Raising a lower bound with cutting planes, one fixed square at a time: 4 electrons in 4 orbitals of carbon disulfide with its C–S3 bond stretched to 3.90 Å

Carbon disulfide (CS₂, SMILES S=C=S, with its heavy atoms numbered from the left), with its C–S3 bond stretched from 1.55 to 3.90 Å. It lies along z. Bond lengths in Å: S1–C 1.55. We keep 4 electrons in 4 atom-centred combinations of RHF/6-31G orbitals, and freeze the other 34. They are 1 = sp(C), 2 = py(S1), 3 = py(C), 4 = pz(S3).

Let a_p and b_p remove an up and a down electron from orbital p, and E_pq = a_p†a_q + b_p†b_q. Then H = Σ h_pq E_pq + ½ Σ (pq|rs) (E_pq E_rs − δ_qr E_ps) is defined by these rounded integrals, with h_pq = h_qp and (pq|rs) = (qp|rs) = (rs|pq). Any others are set to zero. That can drop small repulsion integrals, apart from their mean field, which we add to h. With that and the rounding, this H is only a model of the active space. Energies are in millihartree.
h11 = −1844, h22 = −1324, h33 = −1675, h44 = −582, h14 = −16, h23 = −104
(11|11) = 647, (11|22) = 245, (11|33) = 564, (11|44) = 158, (22|22) = 492, (22|33) = 286, (22|44) = 98, (33|33) = 625, (33|44) = 140, (44|44) = 476
(13|13) = 94, (23|23) = 4
(11|14) = −2, (11|23) = −13, (22|23) = −2, (33|23) = −8, (44|14) = −5
(12|13) = −7

E₀ is the lowest energy of this finite-basis H for 4 electrons with total spin 0. ⟨H⟩ is linear in the moments γ_pq = ⟨E_pq⟩ and Γ(pq|rs) = ⟨E_pq E_rs⟩ − δ_qr γ_ps, the spin-free one- and two-electron reduced density matrices (RDMs). As H is real, we can take the state to be real, with γ_pq = γ_qp and Γ(pq|rs) = Γ(rs|pq) = Γ(qp|sr). Minimizing ⟨H⟩ over all values of the moments that meet a chosen set of necessary conditions is a semidefinite program, and gives a lower bound (the variational 2-RDM method, or bootstrap).

Our operators are the excitations E_pq, the triplet excitations M_pq = √6 b_p†a_q, the singlet pairs S_pq = b_q a_p + b_p a_q, the triplet pairs T_pq = √6 a_q a_p, the hole pairs S† and T†, and c_p = √2 a_p and c†. The square roots only clear fractions. Averaging a state over all directions of its spin leaves γ and Γ unchanged, so we always do so, for trial states too. Then γ and Γ determine the averages of our operators' products. Normal ordering gives
⟨E_pq†E_rs⟩ = δ_pr γ_qs + Γ(qp|rs)
⟨M_pq†M_rs⟩ = 3δ_pr γ_qs − Γ(qp|rs) − 2Γ(qs|rp)
⟨S_pq†S_rs⟩ = Γ(pr|qs) + Γ(ps|qr)
⟨T_pq†T_rs⟩ = Γ(pr|qs) − Γ(ps|qr)
For holes, add 2δ_pq w_rs + 2δ_rs w_pq − δ_ps w_rq − δ_rq w_ps to each Γ(pq|rs), where w = δ − γ.

The N-representability conditions that we impose are:
- Sum rules, two for the number of electrons and one for the total spin: R = Σ γ_pp − 4, R_pq = Σ_r Γ(pq|rr) − 3γ_pq and V_pq = Σ_r Γ(pr|rq) are zero.
- Box bounds: 0 ≤ γ_pp ≤ 2, 0 ≤ Γ(pp|qq) ≤ 4, and any other γ is within ±1 and Γ within ±2.
- ⟨A†A⟩ ≥ 0 for each single operator A above.
- The square O†O has ⟨O†O⟩ ≥ 0 for every real combination O of the operators in a chosen basis, so that their moment matrix ⟨A†B⟩ is positive semidefinite. It has a block for each type of operator, and the constant 1 counts as type E. Complete blocks give the P (S, T), Q (S†, T†) and G (E, M) conditions.

This H is small enough to diagonalize, so we do that first. To make a trial state, we take the main kets of the exact lowest state, and optimize and round their amplitudes. This trial state, which we don't normalize, gives an upper bound. In its kets, pq creates the singlet pair a_p†b_q† + a_q†b_p†, and pp creates a_p†b_p†.
ψ = 100|11 22⟩ + 80|11 23⟩ + 28|11 33⟩ − 15|22 33⟩ + 5|14 23⟩ + 4|14 22⟩ + 2|14 33⟩
Its energy is U ≈ −4431.787, and its correlation energy, counted from the determinant of its most occupied natural orbitals, is 25. The orbitals hold 1.98, 1.40, 0.62 and 0.01 electrons, each rounded separately. By the gap we mean U minus the lower bound, and by a gain or loss a rise or fall of the lower bound. We also solve with complete blocks beforehand, and use that bound and E₀ to judge our progress and decide when to stop.

We start with these operators in the basis:
Complete blocks: S†, T†
The bound is then −4451.87.

Instead of enlarging the basis, we now add cutting planes: single conditions ⟨O†O⟩ ≥ 0, in which O has up to 5 terms with fixed coefficients. The most violated cut on a few operators is the lowest eigenvector of their moment matrix at the minimizer. We also try 1 − θ times that matrix plus θ times the trial state's, which favours an O that nearly annihilates ψ. The eigenvectors are scaled and rounded to integers.

If the square averages to −v at the minimizer and to s in ψ, then moving the minimizer a fraction v/(v + s) of the way to ψ satisfies the cut. So its gain has the ceiling gap × v/(v + s). At each step we search all the operators, in the basis or not, for small sets that give a violated cut, and shortlist up to ten by cheap estimates that use ψ. We make their cuts for θ = 0, 0.5, 0.8 and 0.95, and discard any that the minimizer satisfies. We try the rest by solving again, and keep the best. Those that we show or work through are picked afterwards: the winner, and a random sample that favours cuts from the same set. Choices are made before rounding, and ties or very near ties are broken arbitrarily. Gains, losses and computed bounds follow from the rounded gaps, so a very small gain or loss shows as zero. Moments, matrix entries, weights and other diagnostics are each rounded from unrounded values, so they can disagree in the last digits, or show as zero when small. Numbers are computed in floating point unless they are called proved. Proved bounds are rounded outwards, and the windows between them come from the printed numbers, as do percentages. By the minimizer we mean the optimal moments, taken near their analytic centre if they aren't unique.

The dual solution is a certificate: it writes ⟨H⟩ as the bound plus nonnegative terms, such as weighted squares. A term's slack is its value in ψ, so the slacks add up to the gap and show where the bound, or ψ, falls short. In a tight certificate, an operator's square can therefore have a large weight only if the operator nearly annihilates ψ. A certificate's split into squares isn't unique, so squares that we quote in different places can come from different splits.

Step 1. The gap is 20.08. We try 14 cuts, and show 3.
The minimizer has Γ(33|33) = 0 (0.08 in ψ) and Γ(23|33) = 0.23 (0.19 in ψ; coefficient −16 in ⟨H⟩, counting every term with this moment). For A = S33 and B = S23,
⟨A†A⟩ = 2Γ(33|33) = 0
⟨A†B⟩ = 2Γ(23|33) = 0.47, ⟨B†B⟩ = Γ(22|33) + Γ(23|32) = 1.23
In ψ, these entries are 0.17; 0.377, 1.096.
θ | O | ⟨O†O⟩ | in ψ | ceiling | gain
0 | 3A − B | −1.6 | 0.36 | 16.4 | 5.80
0 | M22 + M32 | −0.22 | 0.10 | 13.8 | 3.02
0.95 | 3 M43 − 2 M42 | −3.4 | 2.6 | 11.4 | 3.08
We keep the square of 3 S33 − S23. To see why S33 and S23 go together, note that S33|11 33⟩ = S23|11 23⟩. These kets have amplitudes 28 and 80 in ψ, so they cancel in S33 − 0.35 S23. Its square averages to 0.040 in ψ, against 0.17 for S33 alone.

Step 2. The gap is 14.28. We try 15 cuts, and show 6.
Terms with most slack, taking at most one from each block: the square of S11† + 0.53 S22† + 0.4 S33† + 0.26 S23† + … with weight 67 has 4.0; the square of T12† − 0.43 T24† − 0.34 T13† with weight 8.3 has 1.8; the square of S33 − 0.33 S23 with weight 42 has 1.7.
The minimizer has Γ(14|33) = 0.44 (0.08 in ψ; coefficient 0 in ⟨H⟩). For A = E14 and B = E33,
⟨A†A⟩ = γ44 + Γ(14|41) = 0.124
⟨A†B⟩ = Γ(14|33) = 0.4446, ⟨B†B⟩ = γ33 + Γ(33|33) = 0.723
In ψ, these entries are 0.0117; 0.076, 0.71.
θ | O | ⟨O†O⟩ | in ψ | ceiling | gain
0 | 2A − B | −0.56 | 0.45 | 7.9 | 1.52
0.5 | 3A − B | −0.83 | 0.36 | 10.0 | 1.78
0.8 | 5A − B | −0.62 | 0.24 | 10.3 | 0.45
0.5 | 8 E12 − E31 | −1.8 | 1.2 | 8.6 | 1.53
0.5 | 4 E14 − E32 | −1.7 | 1.2 | 8.4 | 0.76
0 | 3 M43 − 2 M42 | −2.9 | 2.6 | 7.5 | 0.64
We keep the square of 3 E14 − E33. Since E14 takes an electron from the nearly empty pz(S3), it nearly annihilates ψ, and its square averages to only 0.012 there.

Step 3. The gap is 12.50. We try 15 cuts, and show 7.
The minimizer has γ22 = 1.36 (1.40 in ψ). For A = E12 and B = E42,
⟨A†A⟩ = γ22 + Γ(12|21) = 0
⟨A†B⟩ = Γ(12|24) = −0.1234, ⟨B†B⟩ = γ22 + Γ(24|42) = 1.41
In ψ, these entries are 0.022; −0.067, 1.39.
θ | O | ⟨O†O⟩ | in ψ | ceiling | gain
0 | 10A + B | −1.1 | 2.3 | 4.0 | 0.28
0.5 | 11A + B | −1.3 | 2.6 | 4.2 | 0.34
0.8 | 12A + B | −1.6 | 3.0 | 4.3 | 0.39
0.95 | 13A + B | −1.8 | 3.4 | 4.3 | 0.44
0 | 6 M22 + 5 M32 | −4.4 | 0.15 | 12.1 | 2.42
0.5 | 2 M34 − 2 M43 + M42 | −42 | 1.4 | 12.1 | 0.14
0.95 | 3 M43 − 2 M42 | −2.3 | 2.6 | 5.9 | 0.63
We keep the square of 6 M22 + 5 M32. The operator M32 + 1.5 M22 puts an electron into the bonding combination of py(C) and py(S1), φ3 + 1.5φ2 (where φ_p is orbital p), which already holds 1.95 electrons. So its square averages to only 0.11 in ψ, against 2.5 for M32 alone.

Step 4. The gap is 10.08. We try 15 cuts, and show 6.
Slack in each block or other part of the certificate, leaving out any that rounds to zero: single operators 1.6, cuts 2.4, S† 3.3, T† 2.8.
The minimizer has γ22 = 1.361 (1.395 in ψ) and Γ(12|13) = 0.18 (0.10 in ψ; coefficient −14 in ⟨H⟩). For A = E12 and B = E31,
⟨A†A⟩ = γ22 + Γ(12|21) = 0
⟨A†B⟩ = Γ(12|13) = 0.1796, ⟨B†B⟩ = γ11 + Γ(13|31) = 1.343
In ψ, these entries are 0.0222; 0.10, 1.37.
θ | O | ⟨O†O⟩ | in ψ | ceiling | gain
0 | 7A − B | −1.2 | 1.1 | 5.3 | 0.99
0.5 | 8A − B | −1.5 | 1.2 | 5.6 | 1.03
0.8 | 9A − B | −1.9 | 1.4 | 5.8 | 1.03
0.95 | 10A − B | −2.2 | 1.6 | 5.8 | 1.00
0.8 | E13 − E34 | −0.44 | 0.035 | 9.3 | 0.35
0.95 | 2 M34 + M13 | −3.1 | 0.16 | 9.6 | 0.41
We keep the square of 8 E12 − E31. Since E12 puts an electron into the nearly full sp(C), it nearly annihilates ψ, and its square averages to only 0.022 there.

Step 5. The gap is 9.05. We try 12 cuts, and show 4.
Terms with most slack: the square of T24† + 0.6 T34† + 0.34 T13† + 0.05 T12† with weight 8.2 has 1.7; the square of S11† + 0.41 S22† + 0.27 S33† + 0.15 S23† + … with weight 78 has 1.6; the square of S33 − 0.33 S23 with weight 26 has 1.0.
The minimizer has Γ(33|44) = 0.25 (0.00 in ψ). For A = M43 and B = M42,
⟨A†A⟩ = 3γ33 − 2Γ(33|44) − Γ(34|43) = 1.47
⟨A†B⟩ = 3γ23 − 2Γ(23|44) − Γ(24|43) = 2.596, ⟨B†B⟩ = 3γ22 − 2Γ(22|44) − Γ(24|42) = 3.95
In ψ, these entries are 1.86; 2.57, 4.18.
θ | O | ⟨O†O⟩ | in ψ | ceiling | gain
0 | 3A − 2B | −2.1 | 2.6 | 4.0 | 0.59
0.95 | 3 E34 + E12 | −0.88 | 0.091 | 8.2 | 0.24
0.5 | E13 − E34 | −0.37 | 0.035 | 8.3 | 0.25
0.5 | 2 M34 − 2 M43 + M42 | −29 | 1.4 | 8.6 | 0.13
We keep the square of 3 M43 − 2 M42. The operator M42 − 1.5 M43 takes an electron from the antibonding combination of py(S1) and py(C), φ2 − 1.5φ3, which holds only 0.07 electrons. So its square averages to only 0.65 in ψ, against 4.2 for M42 alone.

Step 6. The gap is 8.46. We try 14 cuts, and show 6.
The minimizer has Γ(13|42) = −0.25 (0.01 in ψ; coefficient 0 in ⟨H⟩) and Γ(12|43) = −0.25 (0.01 in ψ; coefficient 0 in ⟨H⟩). For A = M12 and B = M34,
⟨A†A⟩ = 3γ22 − 2Γ(11|22) − Γ(12|21) = 0.10
⟨A†B⟩ = −Γ(12|43) − 2Γ(13|42) = 0.74, ⟨B†B⟩ = 3γ44 − 2Γ(33|44) − Γ(34|43) = 0
In ψ, these entries are 0.067; −0.0188, 0.01.
θ | O | ⟨O†O⟩ | in ψ | ceiling | gain
0 | A − B | −1.4 | 0.11 | 7.8 | 0.37
0.95 | 2B − A | −2.9 | 0.18 | 8.0 | 0.39
0.5 | E12 + E34 | −0.45 | 0.038 | 7.8 | 0.36
0.8 | E13 − E34 | −0.46 | 0.035 | 7.9 | 0.31
0 | M13 + M34 | −1.4 | 0.10 | 7.9 | 0.32
0.8 | 4 M34 − 3 M43 + 2 M42 | −89 | 2.8 | 8.2 | 0.12
We keep the square of 2 M34 − M12.

Step 7. The gap is 8.07. We try 19 cuts, and show 7.
The minimizer has Γ(33|44) = 0.22 (0.00 in ψ). For A = M34, B = M43 and C = M42,
⟨A†A⟩ = 3γ44 − 2Γ(33|44) − Γ(34|43) = 0
⟨A†B⟩ = −3Γ(34|34) = 0.127, ⟨B†B⟩ = 3γ33 − 2Γ(33|44) − Γ(34|43) = 1.48
⟨A†C⟩ = −3Γ(24|34) = −0.082, ⟨B†C⟩ = 3γ23 − 2Γ(23|44) − Γ(24|43) = 2.495, ⟨C†C⟩ = 3γ22 − 2Γ(22|44) − Γ(24|42) = 4.15
In ψ, these entries are 0.010; 0, 1.86; 0, 2.57, 4.18.
θ | O | ⟨O†O⟩ | in ψ | ceiling | gain
0 | 3A − 3B + 2C | −3.3 | 2.7 | 4.4 | 0.00
0.5 | 6A − 3B + 2C | −6.6 | 3.0 | 5.5 | 0.00
0.8 | 16A − 3B + 2C | −17 | 5.2 | 6.2 | 0.00
0.5 | 4 E23 − 3 E14 − 3 E22 + 3 E33 − E41 | −7.2 | 3.1 | 5.6 | 0.49
0.5 | 2 E14 + 2 E44 − E33 | −0.80 | 0.45 | 5.2 | 0.91
0.8 | 17 M34 − M31 | −5.2 | 0.27 | 7.7 | 0.49
0.5 | 3 S13 − 2 S12 | −0.26 | 0.62 | 2.38 | 0.43
We keep the square of 2 E14 + 2 E44 − E33.

Step 8. The gap is 7.16. We try 20 cuts, and show 7.
Slack by part: single operators 0.4, cuts 5.0, S† 1.7, T† 0.1.
The minimizer has Γ(33|44) = 0.11 (0.00 in ψ). For A = M34 and B = M21,
⟨A†A⟩ = 3γ44 − 2Γ(33|44) − Γ(34|43) = 0
⟨A†B⟩ = −Γ(12|34) − 2Γ(14|32) = −0.145, ⟨B†B⟩ = 3γ11 − 2Γ(11|22) − Γ(12|21) = 1.55
In ψ, these entries are 0.01027; −0.11524, 1.807.
θ | O | ⟨O†O⟩ | in ψ | ceiling | gain
0 | 9A + B | −1.1 | 0.56 | 4.7 | 0.23
0.5 | 11A + B | −1.6 | 0.51 | 5.4 | 0.33
0.8 | 13A + B | −2.2 | 0.55 | 5.7 | 0.36
0.95 | 14A + B | −2.5 | 0.59 | 5.8 | 0.37
0.5 | 7 E23 − 6 E14 − 5 E22 + 4 E33 − E41 | −9.3 | 3.5 | 5.2 | 0.24
0 | 15 M34 − M31 | −3.0 | 0.42 | 6.3 | 0.26
0 | 5 M43 − 3 M42 | −0.45 | 7.0 | 0.43 | 0.10
We keep the square of 14 M34 + M21. Note that M34|14 22⟩ = −M21|11 23⟩. These kets have amplitudes 4 and 80 in ψ, so they cancel in M34 + 0.05 M21. Its square averages to 0.0033 in ψ, against 0.010 for M34 alone.

Step 9. The gap is 6.79. We try 18 cuts, and show 7.
The minimizer has Γ(14|23) = 0.39 (0.11 in ψ; coefficient 0 in ⟨H⟩) and γ33 = 0.58 (0.62 in ψ). For A = E23, B = E22, C = E33 and D = E41,
⟨A†A⟩ = γ33 + Γ(23|32) = 1.060
⟨A†B⟩ = γ23 + Γ(22|23) = 1.5437, ⟨B†B⟩ = γ22 + Γ(22|22) = 2.3445
⟨A†C⟩ = Γ(23|33) = 0.1766, ⟨B†C⟩ = Γ(22|33) = 0.5385, ⟨C†C⟩ = γ33 + Γ(33|33) = 0.637
⟨A†D⟩ = Γ(14|23) = 0.392, ⟨B†D⟩ = Γ(14|22) = 0.12, ⟨C†D⟩ = Γ(14|33) = 0.23, ⟨D†D⟩ = γ11 + Γ(14|41) = 1.95
In ψ, these entries are 1.1434; 1.5316, 2.2518; 0.1887, 0.5762, 0.709; 0.11, 0.134, 0.076, 1.98.
θ | O | ⟨O†O⟩ | in ψ | ceiling | gain
0 | 10A − 7B + 4C − 2D | −9.3 | 10 | 3.3 | 0.24
0.5 | 8A − 6B + 3C − D | −5.4 | 3.3 | 4.2 | 0.53
0.8 | 13A − 10B + 5C − D | −11 | 5.9 | 4.4 | 0.65
0.95 | 18A − 14B + 7C | −4.9 | 9.2 | 2.36 | 0.17
0.8 | 14 E14 − 11 E23 + 8 E22 − 6 E33 + E41 | −25 | 4.6 | 5.7 | 0.33
0.8 | 5 E23 − 4 E22 + 2 E33 | −0.27 | 0.74 | 1.82 | 0.09
0 | 3 M34 − 3 M43 + 2 M42 | −5.7 | 2.7 | 4.6 | 0.00
We keep the square of 13 E23 − 10 E22 + 5 E33 − E41. The operator E22 − 1.5 E23 takes an electron from the antibonding combination of py(S1) and py(C), φ2 − 1.5φ3, which holds only 0.07 electrons. So its square averages to only 0.23 in ψ, against 2.3 for E22 alone.

Step 10. The gap is 6.14. We try 17 cuts, and show 7.
The minimizer has Γ(22|22) = 0.97 (0.86 in ψ). For A = M22 and B = M32,
⟨A†A⟩ = 3γ22 − 3Γ(22|22) = 1.4666
⟨A†B⟩ = −3Γ(22|23) = −2.0773, ⟨B†B⟩ = 3γ22 − 2Γ(22|33) − Γ(23|32) = 2.8736
In ψ, these entries are 1.616; −2.0143, 2.5133.
θ | O | ⟨O†O⟩ | in ψ | ceiling | gain
0 | 7A + 5B | −1.7 | 1.0 | 3.9 | 0.11
0.5 | 4A + 3B | −0.53 | 0.13 | 4.9 | 0.16
0.8 | 9A + 7B | −2.1 | 0.25 | 5.5 | 0.21
0.95 | 5A + 4B | −0.45 | 0.041 | 5.6 | 0.25
0 | 2 M34 + M13 | −0.24 | 0.16 | 3.7 | 0.06
0.95 | 14 M23 + 5 M33 | −4.9 | 0.02 | 6.1 | 0.08
0 | 2 S44 + S14 | −0.079 | 0.012 | 5.3 | 0.04
We keep the square of 5 M22 + 4 M32. The operator M22 + 0.6 M32 puts an electron into the bonding combination of py(S1) and py(C), φ2 + 0.6φ3, which already holds 1.95 electrons. So its square averages to only 0.10 in ψ, against 1.6 for M22 alone.

Step 11. The gap is 5.89. We try 16 cuts, and show 7.
The minimizer has Γ(14|33) = 0.20 (0.08 in ψ; coefficient 0 in ⟨H⟩) and Γ(33|44) = 0.08 (0.00 in ψ). For A = E14, B = E33, C = E44 and D = E32,
⟨A†A⟩ = γ44 + Γ(14|41) = 0.062
⟨A†B⟩ = Γ(14|33) = 0.198, ⟨B†B⟩ = γ33 + Γ(33|33) = 0.698
⟨A†C⟩ = Γ(14|44) = −0.004, ⟨B†C⟩ = Γ(33|44) = 0.079, ⟨C†C⟩ = γ44 + Γ(44|44) = 0.049
⟨A†D⟩ = Γ(14|23) = 0.207, ⟨B†D⟩ = γ23 + Γ(23|33) = 1.074, ⟨C†D⟩ = Γ(23|44) = −0.01, ⟨D†D⟩ = γ22 + Γ(23|32) = 1.91
In ψ, these entries are 0.0117; 0.076, 0.709; 0, 0.005, 0.006; 0.110, 1.05, 0.005, 1.92.
θ | O | ⟨O†O⟩ | in ψ | ceiling | gain
0 | 2A − 2B + 2C + D | −0.61 | 0.44 | 3.4 | 0.64
0.5 | 7A + 6C − 5B + 2D | −5.0 | 2.8 | 3.8 | 0.70
0.8 | 8A + 5C − 3B + D | −2.0 | 0.91 | 4.0 | 0.07
0.5 | 7 E14 − 3 E33 + E32 | −0.60 | 0.92 | 2.33 | 0.02
0.8 | 19 M34 − M31 | −0.65 | 0.21 | 4.5 | 0.07
0.5 | 3 M34 − 2 M43 + M42 | −12 | 1.4 | 5.3 | 0.00
0 | 5 S23 − 4 S22 | −1.1 | 1.1 | 2.95 | 0.08
We keep the square of 7 E14 + 6 E44 − 5 E33 + 2 E32. The operator E32 − 1.5 E33 takes an electron from the antibonding combination of py(S1) and py(C), φ2 − 1.5φ3, which holds only 0.07 electrons. So its square averages to only 0.36 in ψ, against 1.9 for E32 alone.

Steps 12 to 21, showing only what we keep:
step | gap | θ | O | ⟨O†O⟩ | in ψ | ceiling | gain
12 | 5.19 | 0.8 | 4 E34 − 3 E13 + E21 | −1.6 | 0.06 | 5.0 | 0.26
13 | 4.93 | 0.8 | 14 E12 − 6 E21 − 5 E31 + E42 | −9.3 | 0.26 | 4.8 | 1.65
14 | 3.28 | 0.95 | 14 M23 + 5 M33 | −12 | <0.1 | 3.3 | 0.48
15 | 2.802 | 0.95 | 11 M34 − 9 M24 − M12 − M31 | −7.4 | 0.07 | 2.78 | 0.329
16 | 2.473 | 0.95 | 20 M34 − M31 | −1.7 | 0.21 | 2.20 | 0.082
17 | 2.391 | 0 | 6 S23 − 5 S22 | −0.84 | 1.7 | 0.79 | 0.053
18 | 2.338 | 0.5 | 8 S23 − 8 S33 − 4 S22 − S11 | −4.2 | 0.44 | 2.12 | 0.338
19 | 2.000 | 0 | 7 E14 − 4 E23 + 3 E22 − 3 E33 | −2.6 | 1.0 | 1.44 | 0.375
20 | 1.625 | 0.8 | 7 S24 − S12 + S13 | −0.38 | 0.030 | 1.51 | 0.257
21 | 1.368 | 0.95 | 21 E23 − 17 E22 + 17 E33 − 13 E44 − 6 E32 | −31 | 0.5 | 1.35 | 0.556

With 21 cuts, the bound is −4432.599 and the gap is 0.812. We stop here to keep the program small. These are the cuts' weights in the final certificate, and what each is now worth:
step | gain when added | weight now | loss if removed now
1 | 5.80 | 0 | 0.000
2 | 1.78 | 0 | 0.000
3 | 2.42 | 0 | 0.000
4 | 1.03 | 0 | 0.000
5 | 0.59 | 0 | 0.000
6 | 0.39 | 0 | 0.000
7 | 0.91 | 0 | 0.000
8 | 0.37 | 0 | 0.000
9 | 0.65 | 0 | 0.000
10 | 0.25 | 0 | 0.000
11 | 0.70 | 0.041 | 0.007
12 | 0.26 | 0 | 0.000
13 | 1.65 | 0.30 | 0.161
14 | 0.48 | 0 | 0.000
15 | 0.329 | 0.043 | 0.038
16 | 0.082 | 0.015 | 0.014
17 | 0.053 | 0 | 0.000
18 | 0.338 | 0.42 | 0.739
19 | 0.375 | 0.17 | 0.052
20 | 0.257 | 0.47 | 0.043
21 | 0.556 | 0.093 | 0.556
Putting the cuts' terms into the basis instead (31 more operators), so that the solver can choose the coefficients, leaves a gap of 0.128.

Completing every block, which gives all of P, Q and G, would leave a gap of 0.098. Adding the T1 and T2 conditions as well, ⟨O†O + OO†⟩ ≥ 0 for every cubic O, would leave 0.063.

For a proof in whole numbers, we take the conditions that we chose, and leave out operators or split blocks wherever that loses little. We then search for whole numbers near their sum-of-squares certificate for 400⟨H⟩, by lattice reduction and simulated annealing, having found nothing good enough for 20⟨H⟩, 40⟨H⟩ or 100⟨H⟩. Each Gram matrix Z below is given by its lower triangle. It is positive semidefinite, since in Gaussian elimination every pivot is positive, and so Σ Z_AB ⟨A†B⟩ ≥ 0.

S22†: 41703
S11†: 4606 35763
S23†: 9089 4522 8260
S33†: −3534 7944 4863 6160
S14†: 570 600 86 0 64
Pivots: 41703, 35254, 5928, 1.2, 31

S13†: 61088
S12†: −6374 5443
S24†: −637 1098 263
S34†: 1669 189 86 92
Pivots: 61088, 4778, 34, 0.23

T13†: 14192
T12†: −1321 5360
T24†: −1400 −634 256
T34†: −1718 −63 206 220
Pivots: 14192, 5237, 6.3, 0.03

T23†: 13143
T14†: −240 37
Pivots: 13143, 33

Single squares, with |O|² = O†O: 127|14 E12 − 6 E21 − 5 E31 + E42|² + 100|7 E14 − 4 E23 + 3 E22 − 3 E33|² + 30|21 E23 − 17 E22 + 17 E33 − 13 E44 − 6 E32|² + 5|20 M34 − M31|² + 14|11 M34 − 9 M24 − M12 − M31|² + 182|8 S23 − 8 S33 − 4 S22 − S11|² + 291|7 S24 − S12 + S13|²
Sum rules: −272222 R + 68256 R11 − 3590 R14 + 18678 R22 + 5572 R23 + 81811 R33 − 5529 R44 − 10746 V11 − 410 V14 − 19078 V22 − 2532 V23 − 1997 V33 + 5819 V44
Subtract the averages of all these from 400⟨H⟩. For example, these coefficients of 400⟨H⟩ split as follows:
γ14: −12800 = −1524 (single squares) − 7934 (S†) − 14112 (T†) + 10770 (sum rules)
γ23: −83200 = −29940 (single squares) − 43232 (S†) + 6690 (T†) − 16716 (sum rules) − 2 (remainder)
Γ(11|23): −10400 = −582 (single squares) − 12748 (S†) − 2642 (T†) + 5572 (sum rules)
Γ(12|31): −5600 = 7038 (single squares) − 12748 (S†) + 2642 (T†) − 2532 (sum rules)
Γ(13|13): 37600 = 5824 (single squares) + 31776 (S†)
Γ(13|31): 37600 = 3447 (single squares) + 61088 (S†) − 14192 (T†) − 12743 (sum rules)
Γ(23|33): −6400 = −28892 (single squares) + 19452 (S†) + 3040 (sum rules)
The remainder is −1773060 − 2γ23 + 339γ44 + 372Γ(11|44) + 2Γ(13|42) + 281Γ(22|44) + 54Γ(33|44) + 89840Γ(44|44), which by the box bounds is at least −1773066.
So E₀ ≥ −1773066/400. The computed bound was −4432.599, so this shorter proof gives up 0.066.

With the trial state, we have proved −4432.665 ≤ E₀ ≤ −4431.787, a window of 0.878, or 3.5% of ψ's correlation energy. Our earlier diagonalization gave E₀ ≈ −4431.850, so the lower bound is off by 0.815 and the upper by 0.063.